First stop band of a dielectric stack of six layers

An infinite stack of period 1 has thicknesses d = 0.05, 0.05, 0.2, 0.25, 0.15 and 0.3 and permittivities ε = 12, 3, 12, 16, 6 and 9. Let ν be the period over the vacuum wavelength, and λ = (2πν)². At normal incidence −(p u′)′ = λ w u, with p = 1 and w = ε. Bound the edges ν₁ and ν₂ of the first gap.

Bounds are rounded outwards (lower ones down, upper ones up). Percentages come from the printed numbers, and those after “at least” are rounded down.

The edges are the two lowest antiperiodic eigenvalues λⱼ = 1/xⱼ, and by Hadamard's theorem the period's transfer matrix has (2 + tr T)/4 = Π(1 − λxⱼ). A layer with r = d/p, m = wd and φ² = λrm multiplies (u, pu′) by [[cos φ, r sin φ/φ], [−λm sin φ/φ, cos φ]]. The running product T is a power series with exact rational coefficients, shown here cut short and rounded:

through layer | r | m | T₁₁ | T₁₂ | T₂₁ | T₂₂
1 | 0.05 | 0.6 | 1 − 0.015λ + 0.0000375λ² | 0.05 − 0.00025λ | −0.6λ + 0.003λ² | 1 − 0.015λ + 0.0000375λ²
2 | 0.05 | 0.15 | 1 − 0.04875λ + 0.00028359λ² | 0.1 − 0.00125λ | −0.75λ + 0.0076875λ² | 1 − 0.02625λ + 0.00014297λ²
3 | 0.2 | 2.4 | 1 − 0.43875λ + 0.035121λ² | 0.3 − 0.0465λ | −3.15λ + 0.49669λ² | 1 − 0.50625λ + 0.038243λ²
4 | 0.25 | 4 | 1 − 1.7263λ + 0.55158λ² | 0.55 − 0.36473λ | −7.15λ + 4.4934λ² | 1 − 2.2063λ + 0.71903λ²
5 | 0.15 | 0.9 | 1 − 2.8663λ + 1.3670λ² | 0.7 − 0.73617λ | −8.05λ + 6.5499λ² | 1 − 2.7688λ + 1.2081λ²
6 | 0.3 | 2.7 | 1 − 5.6863λ + 4.8462λ² | 1 − 1.8908λ | −10.75λ + 17.913λ² | 1 − 5.0638λ + 4.5996λ²

The full, unrounded product has
(2 + tr T)/4 ≈ 1 − 2.6875 λ + 2.361435 λ² − 0.8268217 λ³ + 0.1547724 λ⁴ − 0.01800011 λ⁵ + …

The xⱼ are the Green's operator's eigenvalues, all positive, and Newton's identities give its traces sₙ = Σ xⱼⁿ:
s₁ = Σr Σm/4 = 1×10.75/4 = 2.6875
s₂ ≈ 2.6875 s₁ − 2.361435 × 2 ≈ 2.499786
s₃ ≈ 2.6875 s₂ − 2.361435 s₁ + 0.8268217 × 3 ≈ 2.852283
s₄ ≈ 2.6875 s₃ − 2.361435 s₂ + 0.8268217 s₁ − 0.1547724 × 4 ≈ 3.365422
s₅ ≈ 2.6875 s₄ − 2.361435 s₃ + 0.8268217 s₂ − 0.1547724 s₁ + 0.01800011 × 5 ≈ 4.050018

Since x₁ ≤ s₁, ν₁ ≥ 0.0970 (Lyapunov, Krein). The ratio sₙ/sₙ₋₁ bounds x₁ from below, being a weighted mean of the xⱼ. Likewise the roots of (s₃ − xs₂)(s₅ − xs₄) = (s₄ − xs₃)² are Ritz values, and bound x₁ and x₂ from below. From these s₂ to s₅, x² − 1.89330x + 0.813988 ≈ 0, so x₁ ≥ 1.2332 and x₂ ≥ 0.660. Each leaves less of s₅ for the other: x₁⁵ + x₂⁵ ≤ s₅, with x₂ ≤ x₁, gives x₁ ≤ 1.3146 and x₂ ≤ 1.04. The exact traces confirm all four. Without rounding, in terms of ν = 1/(2π√x), and ending at other traces, against a true gap of about 0.025981 (uncertified, from the roots of 2 + tr T):

last trace | ν₁ | ν₂ | share of the gap proved
1 | ≥ 0.0970 | ≥ 0.137 | none
2 | [0.126, 0.166] | ≥ 0.150 | none
3 | [0.133, 0.149] | ≥ 0.151 | 7.70%
4 | [0.1367, 0.1462] | [0.152, 0.392] | 22.3%
5 | [0.1388, 0.1434] | [0.156, 0.196] | 48.5%
6 | [0.14040, 0.14118] | [0.1632, 0.1702] | 84.8%
7 | [0.140701, 0.140780] | [0.16615, 0.16715] | 97.6%
8 | [0.1407315, 0.1407391] | [0.16663, 0.16678] | 99.7%
9 | [0.1407344, 0.1407352] | [0.166705, 0.166724] | 99.96%

Nine traces take 45 ms and forbid 0.1407352 < ν < 0.166705, a band 17% as wide as its central frequency. By their upper bounds, the two edges supply at least 47% and 33% of s₁, and 73% and 26% of s₃. The travel time is Σ√(rm) ≈ 0.173 + 0.0866 + 0.693 + 1.00 + 0.367 + 0.900, so Bragg's condition gives ν ≈ 0.155, inside the gap.